The transverse-field Ising model on a 9-site fragment of the body-centred cubic lattice, at Γ = 3

With Pauli matrices on 9 sites, H = C − Γ Σ Xᵢ and C = Σ J ZᵢZⱼ over 14 bonds:
J = 1 on 1–3, 1–4, 2–3, 2–4, 3–5, 3–6, 3–7, 3–8, 4–7, 4–8, 5–9, 6–9, 7–9, 8–9
Bound the lowest energy E₀.

Bounds are rounded outwards (lower ones down, upper ones up), and the values g(b) are rounded down before they are summed. Errors come from the printed bounds.

C is least, −14, in 2 configurations, such as {1,2,5,6,7,8} down. So −14 − 9×3 = −41 ≤ E₀ ≤ −27, the energy with every X = 1. Give each site half of its bonds' energy, of size at most ½Σ|J|. Xᵢ anticommutes with that, so E₀ ≥ −4×√(3² + 1²) − 2×√(3² + 1.5²) − 2×√(3² + 2²) − √(3² + 3²) ≥ −30.812.

No off-diagonal element is positive, so E₀ ≥ min Hψ/ψ over configurations, for any ψ > 0 (Barta). Take ψ = r^(C/2) with r = 0.855. If flipping site i raises C by 2bᵢ, then Hψ/ψ = Σ g(bᵢ) with g(b) = −b/2 − 3×0.855ᵇ, which is at least −4.172 at b = 6, −3.604 at 4, −3.376 at 3, −3.194 at 2, −3.065 at 1, −3 at 0, −3.009 at −1, −3.104 at −2, −3.3 at −3, −3.614 at −4, −4.68 at −6. The worst configuration at each value of C:
C | configurations | down spins of the worst | Hψ/ψ
−14 | 2 | {1,2,5,6,7,8} | g(6) + 2g(4) + 2g(3) + 4g(2) ≥ −30.908
−10 | 8 | {1,2,5,7,8} | 2g(4) + 2g(3) + 4g(2) + g(−2) ≥ −29.84
−8 | 4 | {1,2,5,6,7} | g(4) + g(3) + 6g(2) + g(−3) ≥ −29.444
−6 | 28 | {3,4} | g(6) + g(4) + 2g(2) + 2g(1) + 2g(0) + g(−4) ≥ −29.908
−4 | 48 | {1,2,5,7} | g(3) + 5g(2) + g(0) + g(−2) + g(−3) ≥ −28.75
−2 | 90 | {1,2,3,5,6,7,8} | 2g(4) + 2g(1) + 4g(0) + g(−6) ≥ −30.018
0 | 152 | {1,2,7} | g(3) + 3g(2) + g(0) + 3g(−2) + g(−3) ≥ −28.57
2 | 90 | {3} | g(6) + 4g(0) + 2g(−1) + 2g(−4) ≥ −29.418
4 | 48 | {1,7} | g(3) + g(2) + g(0) + 5g(−2) + g(−3) ≥ −28.39
6 | 28 | {4} | g(4) + 2g(0) + 2g(−1) + 2g(−2) + g(−4) + g(−6) ≥ −30.124
8 | 4 | {7} | g(3) + 6g(−2) + g(−3) + g(−4) ≥ −28.914
10 | 8 | {1} | g(2) + 4g(−2) + 2g(−3) + 2g(−4) ≥ −29.438
14 | 2 | {} | 4g(−2) + 2g(−3) + 2g(−4) + g(−6) ≥ −30.924
So Barta's bound is E₀ ≥ −30.924.

The eigenvector certifies −28.39455 ≤ E₀ ≤ −28.39454. It has mean X ≈ 0.93, and weight ≈ 0.060 on the 2 minima of C. Optimized Barta and Rayleigh bounds, with sizes counted after symmetry, and errors from that upper end relative to the 1.39454 that it gains below −27:
  log ψ ∝ C (1 parameter): −30.906 (180%) and −28.328 (4.8%)
  a weight per bond (4 parameters): −30.799 (172%) and −28.329 (4.7%)
  + ZᵢZⱼ at distance 2 (10 parameters): −28.769 (27%) and −28.3905 (0.29%)
  + all ZᵢZⱼ (11 parameters): −28.631 (17%) and −28.3929 (0.12%)
  + any function of each bᵢ (18 parameters): −28.474 (5.7%) and −28.39413 (0.029%)
Minimizing ⟨H⟩ subject only to ⟨O†O⟩ ≥ 0 needs no enumeration. It gives −28.498 (7.4%; 37 moments) with O spanned by 1 and single Paulis, −28.498 (7.4%; 63 moments) with bond ZZ too and −28.3974 (0.21%; 264 moments, 0.3 s) with all bond strings.

The two simple lower bounds at other fields, each retuned:
Γ | anticommutation ≥ | r | Barta ≥ | E₀ ≤
0.25 | −14.21 | 0.532 | −14.41 | −14.10
1 | −16.90 | 0.698 | −17.22 | −15.64
10 | −91.26 | 0.9515 | −91.28 | −90.35